Thermal magnetization of the spin-½ Ising ferromagnet in a tilted field on the chain of linked squares at T = 3

The infinite chain of linked squares has sites A, B, C and D in each cell (x). With a bare letter meaning cell 0, the bonds of type 1 are the translates of A–B, A–C, B–D and C–D; those of type 2 are the translates of A–D(−1). Each site has Pauli matrices X, Y, Z, and H is the sum of −ZᵢZⱼ over bonds of type 1, −(1/2) ZᵢZⱼ over bonds of type 2 and −2 Xᵢ − 2 Zᵢ over sites. Bound ⟨Z₁⟩, where spin 1 is on A, in any equilibrium state at temperature T = 3 that has all of H's symmetries.

Bounds are rounded outwards (lower ones down, upper ones up), unless marked "about". Gaps come from the printed numbers.

In equilibrium no local operator a can lower the free energy, which gives the energy–entropy balance ⟨a†[H,a]⟩/T ≥ ⟨a†a⟩ ln(⟨a†a⟩/⟨aa†⟩). The right side is convex, and so at least its tangent (1 + t)⟨a†a⟩ − c⟨aa†⟩ whenever c ≥ eᵗ.

Number the nearby sites 2 = B, 3 = C, 4 = D(−1), 5 = D. Then [H, X₁] = −2iY₁Z₂ − 2iY₁Z₃ − iY₁Z₄ − 4iY₁ and [H, Z₁] = 4iY₁, and so on. Symmetry, with complex conjugation, reduces the averages needed below to m₁ = ⟨Z₁⟩, m₂ = ⟨X₁⟩, m₃ = ⟨Z₂⟩, m₄ = ⟨X₁Z₂⟩, m₅ = ⟨Z₁Z₂⟩, m₆ = ⟨Z₁Z₄⟩ and m₇ = ⟨X₁Z₄⟩. Each inequality is scaled to whole numbers.

For a lower bound:
a = X₁ + iY₁ − Z₁ has ⟨a†a⟩ = 3 − 2m₁ − 2m₂, ⟨aa†⟩ = 3 + 2m₁ + 2m₂ and ⟨a†[H,a]⟩ = −16 + 10m₁ + 12m₂ − 8m₃ + 4m₄ + 8m₅ + 2m₆ + m₇, and with t = −1/2, c = 5/8 gives −119 + 134m₁ + 150m₂ − 64m₃ + 32m₄ + 64m₅ + 16m₆ + 8m₇ ≥ 0.
Stationarity, ⟨[H, Y₁]⟩ = 0, gives 4m₁ − 4m₂ − 4m₄ − m₇ = 0.
Added with weights 1, 36, these make −119 + 278m₁ + 6m₂ − 64m₃ − 112m₄ + 64m₅ + 16m₆ − 28m₇ ≥ 0. As no m exceeds 1 in size, m₁ ≥ −171/278, about −0.615.

Imposing this for every a on k connected sites, at 12 equally spaced t up to ±2.2, with stationarity and positive density matrices on k + 1 sites, is a semidefinite program. Gaps are relative to a 14-site cluster's uncertified 0.77.
k | shapes of k sites | unknown averages | m₁ ≥ | m₁ ≤ | gap | time
1 | 2 | 13 | 0.220 | 0.880 | 86% | 0.3 s
2 | 2 | 60 | 0.672 | 0.834 | 21% | 0.3 s
3 | 3 | 278 | 0.736 | 0.811 | 9.7% | 10 s

At k = 3, the range is [−0.639, 0.901] without the balance inequalities, [0.733, 0.901] with only the negative t, [0.403, 0.811] with only the positive t, and [0.715, 0.883] with four t up to ±1.8. Leaving out stationarity gives [0.696, 0.837]. At other temperatures, with the t spaced to suit, it is [0.193, 0.206] at T = 12, [0.414, 0.463] at T = 6, [0.890, 0.896] at T = 3/2 and [0.898, 0.901] at T = 3/4.